Temple and Schur bounds for Cr₄ as a square with coupled diagonals

All 4 sites are Cr³⁺ (s = 3/2). H = Σ J Sᵢ·Sⱼ over 6 bonds (model values, cm⁻¹):
J = 10 on 1–4, 2–3, 3–4
J = 8 on 1–2
J = 6 on 2–4
J = 5 on 1–3
Bound E(S), the lowest energy of total spin S, and find the ground state's spin.

Bounds are rounded outwards (lower ones down, upper ones up), and the terms of Schur's sum are rounded up. Errors and differences come from the printed numbers.

With S(…) summing spins, H is H₀ = 5 S₁·S₃ + 6 S₂·S₄ + 10 S(1,3)·S(2,4) plus V = −2 S₁·S₂. If S(1,3) and S(2,4) have spins a and b, H₀ has Kambe's levels ε = −2.5 a(a+1) − 2 b(b+1) + 5 S(S+1) − 41.25. Also −2 S₁·S₂ ≥ −2×(3/2)×(3/2) = −4.5.

By Weyl, a sector's nth level is at least its nth ε − 4.5; ρ is this bound for n = 2. Its first Kambe state has ⟨H⟩ = η ≥ E, where each bond of V adds J × projection factors × the dot product of the groups it joins. V's squared elements w to other states follow from 6j symbols, and only nonzero ones are listed. Temple gives E ≥ η − Σw/(ρ − η) if η < ρ. The Schur complement gives E ≥ L if L < ρ and Σ w/(ε − 4.5 − L) ≤ η − L.

S = 0, 4 multiplets: (a, b) = (3, 3) at ε = −95.25, (2, 2) at −68.25, (1, 1) at −50.25, (0, 0) at −41.25.
  η = −95.25 − 2×(1/2)×(1/2)×(−12) = −89.25, and ρ = −72.75.
  To (2, 2) at −68.25: w = 2²×63/80 = 3.15
  Temple: E ≥ −89.25 − 3.15/16.5 ≥ −89.441.
  Schur: L = −89.439 works, as 3.15/16.689 ≤ 0.18875 ≤ 0.189.

S = 1, 9 multiplets: (a, b) = (3, 3) at ε = −85.25, (3, 2) at −73.25, (2, 3) at −70.25, (2, 2) at −58.25, …
  η = −85.25 − 2×(1/2)×(1/2)×(−11) = −79.75, and ρ = −77.75.
  To (3, 2) at −73.25: w = 2²×1/4 = 1
  To (2, 3) at −70.25: w = 2²×1/4 = 1
  To (2, 2) at −58.25: w = 2²×7/10 = 2.8
  Temple: E ≥ −79.75 − 4.8/2 ≥ −82.150.
  Schur: L = −80.454 works, as 1/2.704 + 1/5.704 + 2.8/17.704 ≤ 0.3699 + 0.1754 + 0.1582 = 0.7035 ≤ 0.704.

Diagonalization certifies −89.381853 ≤ E(0) ≤ −89.381852. Errors from that upper end, relative to η − E ≈ −89.25 + 89.381852 = 0.131852, with Schur and Ritz keeping the lowest Kambe states exactly:
  Weyl: ≥ −99.75 (7863%)
  Temple: ≥ −89.441 (45%)
  1 state: ≥ −89.439 (43%), ≤ −89.25 (100%)
  2 states: ≥ −89.38205 (0.15%), ≤ −89.3805 (1.0%)
  3 states: ≥ −89.381855 (<0.01%), ≤ −89.381839 (<0.01%)
With the true second level, about −65.727, in place of ρ, Temple's formula would give −89.25 − 3.15/23.523 ≈ −89.3839, an error of 1.6%.

For other spins Weyl gives E(2) ≥ −69.75 from (3, 3), E(3) ≥ −39.75 from (3, 3), E(4) ≥ 0.25 from (3, 3), and no less for the rest. So S = 0 is lowest, by between −80.454 + 89.381852 = 8.927852 and −79.75 + 89.381853 = 9.631853 cm⁻¹.